Bound states of a network with four attractive vertices and four leads

The wires are AB, AD, BC, CI, DE, DF, FG, FH, GH, GI, HI of length 1. Half-infinite leads start at A, B, C and F. A continuous ψ has the energy ∫ψ′² + Σαψ(vertex)², with α = −3 at E and I; α = −2 at A and D; α = 0 at C, F, G and H; α = 2 at B. Count the levels λ = −κ² below the continuum, and bound them.

Bounds on λ and κ are rounded outwards (lower ones down, upper ones up), and for the supersolution κ coth κℓ is rounded down and κ/sinh κℓ up. Percentages and factors come from the printed bounds, and are rounded up.

For given vertex values, named after the vertices, the least energy is approached with ψ linear on the wires and nearly constant on the leads:

4B² + 2C² + D² − 2E² + 3F² + 3G² + 3H² − 2AB − 2AD − 2BC − 2CI − 2DE − 2DF − 2FG − 2FH − 2GH − 2GI − 2HI
= −2(E + D/2)² + 4(B − A/4 − C/4)² − (1/4)(A + C + 4D)² + 2(C + D/2 − I/2)² + 5(D − F/5 + I/10)² + (14/5)(F − 5G/14 − 5H/14 + I/28)² + (37/14)(G − 19H/37 − 27I/74)² + (72/37)(H − 3I/4)² − 2I².

With three negative squares, there are exactly three negative levels.

Cutting every wire at its midpoint lowers all levels, and forcing ψ = 0 at a vertex's neighbours raises the lowest. Either way, each attractive vertex is left at the centre of a star, whose κ solves one equation.

vertex | cut star | pinned star
A | κ[1 + 2 tanh(κ/2)] = 2, κ ≤ 1.028 | unbound: Σ1/ℓ = 2 ≥ 2
D | κ[3 tanh(κ/2)] = 2, κ ≤ 1.223 | unbound: Σ1/ℓ = 3 ≥ 2
E | κ[tanh(κ/2)] = 3, κ ≤ 3.244 | κ[coth(κ)] = 3, κ ≥ 2.98
I | κ[3 tanh(κ/2)] = 3, κ ≤ 1.544 | unbound: Σ1/ℓ = 3 ≥ 3

So −10.6 ≤ λ₁ ≤ −8.88.

For given vertex values, the least energy plus κ²∫ψ² is a quadratic form. Its matrix Q has the diagonal α + κ×(leads) + Σκ coth κℓ and the off-diagonals −κ/sinh κℓ. At κ = 3, (κ coth κℓ, κ/sinh κℓ) is (3.014, 0.300) for ℓ = 1. Rounded down and applied to (1, 1, 1, 5, 108, 1, 1, 1, 1), Q gives

A: 7.028×1 − 0.300×(1 + 5) = 5.228
B: 11.028×1 − 0.300×(1 + 1) = 10.428
C: 9.028×1 − 0.300×(1 + 1) = 8.428
D: 7.042×5 − 0.300×(1 + 108 + 1) = 2.21
E: 0.014×108 − 0.300×5 = 0.012
F: 12.042×1 − 0.300×(5 + 1 + 1) = 9.942
G: 9.042×1 − 0.300×(1 + 1 + 1) = 8.142
H: 9.042×1 − 0.300×(1 + 1 + 1) = 8.142
I: 6.042×1 − 0.300×(1 + 1 + 1) = 5.142

Such a positive vector with no negative row (a supersolution) makes Q positive semidefinite, so λ₁ ≥ −9. In general Q has one negative pivot for each level below −κ². Take the pivots from A to I.

At κ = 2.998 they are 7.02, 11.0, 9.02, 7.03, 0.00016, 11.0, 9.03, 9.02, 6.01, and at 2.997 the negative one is E's −0.00084, so −8.9881 ≤ λ₁ ≤ −8.9820.
At κ = 0.928 they are 1.47, 4.96, 3.32, 1.25, −2.34, 4.29, 3.64, 3.34, 0.00064, and at 0.927 the negative ones are E's −2.3 and I's −0.0022, so −0.8612 ≤ λ₂ ≤ −0.8593.
At κ = 0.559 they are 0.763, 3.58, 2.51, −0.305, 1.06, −1.44, 3.93, 3.91, 0.023, and at 0.558 the negative ones are D's −0.31, F's −1.7 and I's −0.033, so −0.3125 ≤ λ₃ ≤ −0.3113.

Against those upper bounds, κ² of the deepest cut stars overstates the binding energies by at most 18%, a factor of 2.8 and a factor of 4.9, and the supersolution, with κ set just above the numerical ground state's, overstates the first by at most 0.21%.

With R the inverse of the zero-energy form's matrix, changing one α by −1/Rᵥᵥ makes that form singular, and a level passes through zero.

vertex | α | Rᵥᵥ | the count becomes
A | −2 | −65/72 | 2 for α ≥ −58/65 ≈ −0.892
B | 2 | 2/9 | 4 for α < −5/2
C | 0 | 31/72 | 4 for α < −72/31 ≈ −2.32
D | −2 | 2/9 | 4 for α < −13/2
E | −3 | −4/9 | 2 for α ≥ −3/4
F | 0 | 31/72 | 4 for α < −72/31 ≈ −2.32
G | 0 | 67/288 | 4 for α < −288/67 ≈ −4.30
H | 0 | 67/288 | 4 for α < −288/67 ≈ −4.30
I | −3 | −1/2 | 2 for α ≥ −1